Building the Kantorovich potential of three electrons on 6 sites of a triangular lattice

A finite lattice model has three electrons, at most one per site. Along two unit vectors at 60°, the sites are A (3,0), B (3,1), C (1,2), D (2,2), E (2,3), F (0,4):

    A
     B
  C D
     E
  F

The gate-screened pair energy 200(1/r − 1/√(r² + 4)) is rounded to w = 111, 40, 29, 15, 11, 7 at squared distances r² = 1, 3, 4, 7, 9, 13. The mean occupations are ρ = A 0.9, B 0.4, C 0.3, D 0.3, E 0.2, F 0.9. A plan is a mixture of configurations (lists of occupied sites) with these means, and V is the least mean repulsion of any plan. No quantum state with these occupations has less.

The pair energies are
    B  C   D   E  F
A 111 29  40  15  7
B     40 111  40 11
C        111  40 40
D            111 29
E                40

Given any potential u on the sites, call a configuration's repulsion minus its sum of u its net energy. If c is the lowest of the 20 net energies, averaging gives V ≥ c + Σ u_i ρ_i. Start from the Fermi–Amaldi potential, 2/3 of Σ_{j≠i} w_ij ρ_j, rounded: u = A 50, B 109, C 80, D 108, E 74, F 26. The lowest is BCE, with c = 120 − 109 − 80 − 74 = −143, so V ≥ −143 + 183.2 = 40.2.

If every lowest configuration has at most k electrons in a set S, but ρ(S) > k, raising u on S by δ gains δ(ρ(S) − k), until a fuller configuration ties. Each step scans many sets for an S with a large gain. It lists the configurations that are lowest, then one that ties with them soonest and its present net energy.
1. S = AEF has ρ = 2 but gets 1 from BCE. ACE has 2 there, at 84 − 50 − 80 − 74 = −120, so δ = 23. Now u = (73, 109, 80, 108, 97, 49), c = −166, V ≥ 63.2.
2. S = AB has ρ = 1.3 but gets 1 from ACE, BCE. ABE has 2 there, at 166 − 73 − 109 − 97 = −113, so δ = 53. Now u = (126, 162, 80, 108, 97, 49), c = −219, V ≥ 79.1.
3. S = ABCDF has ρ = 2.8 but gets 2 from ABE, ACE, BCE. ABF has 3 there, at 129 − 126 − 162 − 49 = −208, so δ = 11. Now u = (137, 173, 91, 119, 97, 60), c = −241, V ≥ 87.9.
4. S = ACF has ρ = 2.1 but gets at most 2 from ABE, ABF, ACE, BCE. ACF has 3 there, at 76 − 137 − 91 − 60 = −212, so δ = 29. Now u = (166, 173, 120, 119, 97, 89), c = −299, V ≥ 90.8.
5. S = EF has ρ = 1.1 but gets 1 from ABF, ACE, ACF. AEF has 2 there, at 62 − 166 − 97 − 89 = −290, so δ = 9. Now u = (166, 173, 120, 119, 106, 98), c = −308, V ≥ 91.7.
6. S = BCDEF has ρ = 2.1 but gets 2 from ABF, ACE, ACF, AEF. BCF has 3 there, at 91 − 173 − 120 − 98 = −300, so δ = 8. Now u = (166, 181, 128, 127, 114, 106), c = −324, V ≥ 92.5.
7. S = D has ρ = 0.3 but gets none from ABF, ACE, ACF, AEF, BCF. ADF has 1 there, at 76 − 166 − 127 − 106 = −323, so δ = 1. Now u = (166, 181, 128, 128, 114, 106), c = −324, V ≥ 92.8.

The lowest configurations can now be mixed into ρ, and such a plan attains the bound:
probability | configuration | repulsion | sum of u
0.3 | ABF | 111 + 7 + 11 = 129 | 453
0.3 | ADF | 40 + 7 + 29 = 76 | 400
0.1 | ACE | 29 + 15 + 40 = 84 | 408
0.1 | ACF | 29 + 7 + 40 = 76 | 400
0.1 | AEF | 15 + 7 + 40 = 62 | 386
0.1 | BCF | 40 + 11 + 40 = 91 | 415
Hence V = 0.3·129 + 0.3·76 + 0.1·84 + 0.1·76 + 0.1·62 + 0.1·91 = 92.8, which is 44.32 below the mean field, Σ_{i<j} w_ij ρ_i ρ_j = 137.12. Relative to that 44.32, the gap was 119% initially, 31% after step 2, 4.5% after step 4 and 0.68% after step 6.

A state with this density exceeds V by its mean net energy above c. The next configurations are BEF (14 above), BCE (21 above), ABC (29 above), ABE (29 above), BDF (60 above) and ACD (82 above), which ties with one other. So any state with this density, quantum or classical, whose repulsion is at most 94.2 has at least 90% of its probability on the six lowest ones.